The one-dimensional soft-Coulomb model of [He–H–H–H]⁺

Four electrons on a continuous line repel by w(r) = 1/√(r² + 1), in atomic units. Fixed nuclei of charges 2, 1, 1 and 1 at x = −3.25, −0.75, 0.75 and 3.25 attract each with v(x) = −2/√((x + 3.25)² + 1) − 1/√((x + 0.75)² + 1) − 1/√((x − 0.75)² + 1) − 1/√((x − 3.25)² + 1). E is the lowest singlet, and E′ the lowest triplet. Nuclear repulsion is not included.

Bounds, including those on v and orbital energies, are rounded outwards (lower ones down, upper ones up). Gaps come from the printed numbers.

Cutting the line at ±12 with Neumann conditions can only lower E, and v ≥ −0.460 outside. With one, two, three or four electrons out there, their repulsion dropped and the rest bounded as below, the energy is at least −5.658 − 0.460 = −6.118, −4.321 − 2 × 0.460 = −5.241, −2.420 − 3 × 0.460 = −3.800 or −4 × 0.460 = −1.840. So a lower bound for |x| < 12 holds on the whole line, up to −6.118.

At the nuclei, v(−3.25) = −2 − 1/√7.25 − 1/√17 − 1/√43.25 = −2.766, v(−0.75) = −2/√7.25 − 1 − 1/√3.25 − 1/√17 = −2.540, v(0.75) = −2/√17 − 1/√3.25 − 1 − 1/√7.25 = −2.411 and v(3.25) = −2/√43.25 − 1/√17 − 1/√7.25 − 1 = −1.918. Inside the cuts, orbitals 1 to 5 have energies of at least −2.420, −2.167, −1.783, −1.483, −1.174. Dropping w gives E ≥ −2 × 2.420 − 2 × 2.167 = −9.174.

A preliminary trial state gives E ≤ −6.58. Bazley's inequality w ≥ P[P(w + c)⁻¹P]⁻¹P − c holds for any projection P and shift c > 0. If P keeps the orbital products with energy under the cutoff −6.58 + 6c, all others stay at or above −6.58, and a finite matrix gives the bound. Projected singly, the pairs in the orbitals (1,1,2,2), even or odd under exchange, would trade means for harmonic means:
pair | number | ⟨w⟩ | 1/⟨1/(w + 0.02)⟩ − 0.02
(1,1) even | 1 | 0.622 | 0.518
(1,2) odd | 3 | 0.517 − 0.156 ≈ 0.361 | 0.318
(1,2) even | 1 | 0.517 + 0.156 ≈ 0.673 | 0.564
(2,2) even | 1 | 0.526 | 0.384
First order is about −9.174 + 0.622 + 3 × 0.361 + 0.673 + 0.526 ≈ −6.270. The cutoff −6.46 keeps 122 singlets and gives −6.601. The best trial state's main configurations in the first eight orbitals have these uncertified weights.
orbitals | energy | in that matrix's lowest state | in the best trial state
(1,1,2,2) | −2 × 2.420 − 2 × 2.167 = −9.174 | 0.4880 | 0.4811
(1,1,2,3) | −2 × 2.420 − 2.167 − 1.783 = −8.790 | 0.2110 | 0.2133
(1,1,2,4) | −2 × 2.420 − 2.167 − 1.483 = −8.490 | 0.1646 | 0.1672
(1,2,2,3) | −2.420 − 2 × 2.167 − 1.783 = −8.537 | 0.0885 | 0.0853
(1,2,3,3) | −2.420 − 2.167 − 2 × 1.783 = −8.153 | 0.0064 | 0.0070
(1,2,2,5) | −2.420 − 2 × 2.167 − 1.174 = −7.928 | 0.0069 | 0.0069
(1,2,3,4) | −2.420 − 2.167 − 1.783 − 1.483 = −7.853 | 0.0061 | 0.0059
all others | – | 0.0285 | 0.0333

Rayleigh–Ritz with walls at ±12 gives upper bounds, and gaps are relative to w's effect, 2.59.
c | cutoff | Neumann states | lower | upper | gap | time
0.02 | −6.46 | 122 | −6.601 | −6.585 | 0.62% | 70 ms
0.15 | −5.68 | 306 | −6.5935 | −6.5873 | 0.24% | 0.13 s
0.3 | −4.78 | 767 | −6.5907 | −6.5880 | 0.10% | 0.45 s
So −6.5907 ≤ E ≤ −6.5880. Removing electrons in turn (the least spin is lowest, by Lieb–Mattis) leaves [He–H–H–H]²⁺ in [−5.65681, −5.65620], costing 0.93119 to 0.93450, then [He–H–H–H]³⁺ in [−4.32019, −4.32018], costing 1.33601 to 1.33663, then [He–H–H–H]⁴⁺ in [−2.41944, −2.41943], costing 1.90074 to 1.90076.

The same method encloses the other state.
state | bound without w (inside the cuts) | main orbitals and weight | lower | upper | minus E
lowest triplet | −8.790 | (1,1,2,3), 55% | −6.4689 | −6.4660 | [0.1191, 0.1247]

Moving the four nuclei gives:
spacings | nuclear repulsion | that plus E | E′ − E
1.5, 0.5, 1.5 | w(0.5) + 3w(1.5) + 3w(2) + 2w(3.5) = 4.4496 | [−3.5985, −3.5941] | [0.2996, 0.3087]
2, 1, 2 | w(1) + 3w(2) + 3w(3) + 2w(5) = 3.3897 | [−3.8421, −3.8388] | [0.1985, 0.2076]
2.5, 1.5, 2.5 | w(1.5) + 3w(2.5) + 3w(4) + 2w(6.5) = 2.70059 | [−3.8902, −3.8874] | [0.1191, 0.1247]
3, 2, 3 | w(2) + 3w(3) + 3w(5) + 2w(8) = 2.2323 | [−3.8680, −3.8635] | [0.0593, 0.0702]
4, 3, 4 | w(3) + 3w(4) + 3w(7) + 2w(11) = 1.6492 | [−3.7758, −3.7687] | [0.0048, 0.0229]
So along this path the total has a local minimum between (2, 1, 2) and (3, 2, 3).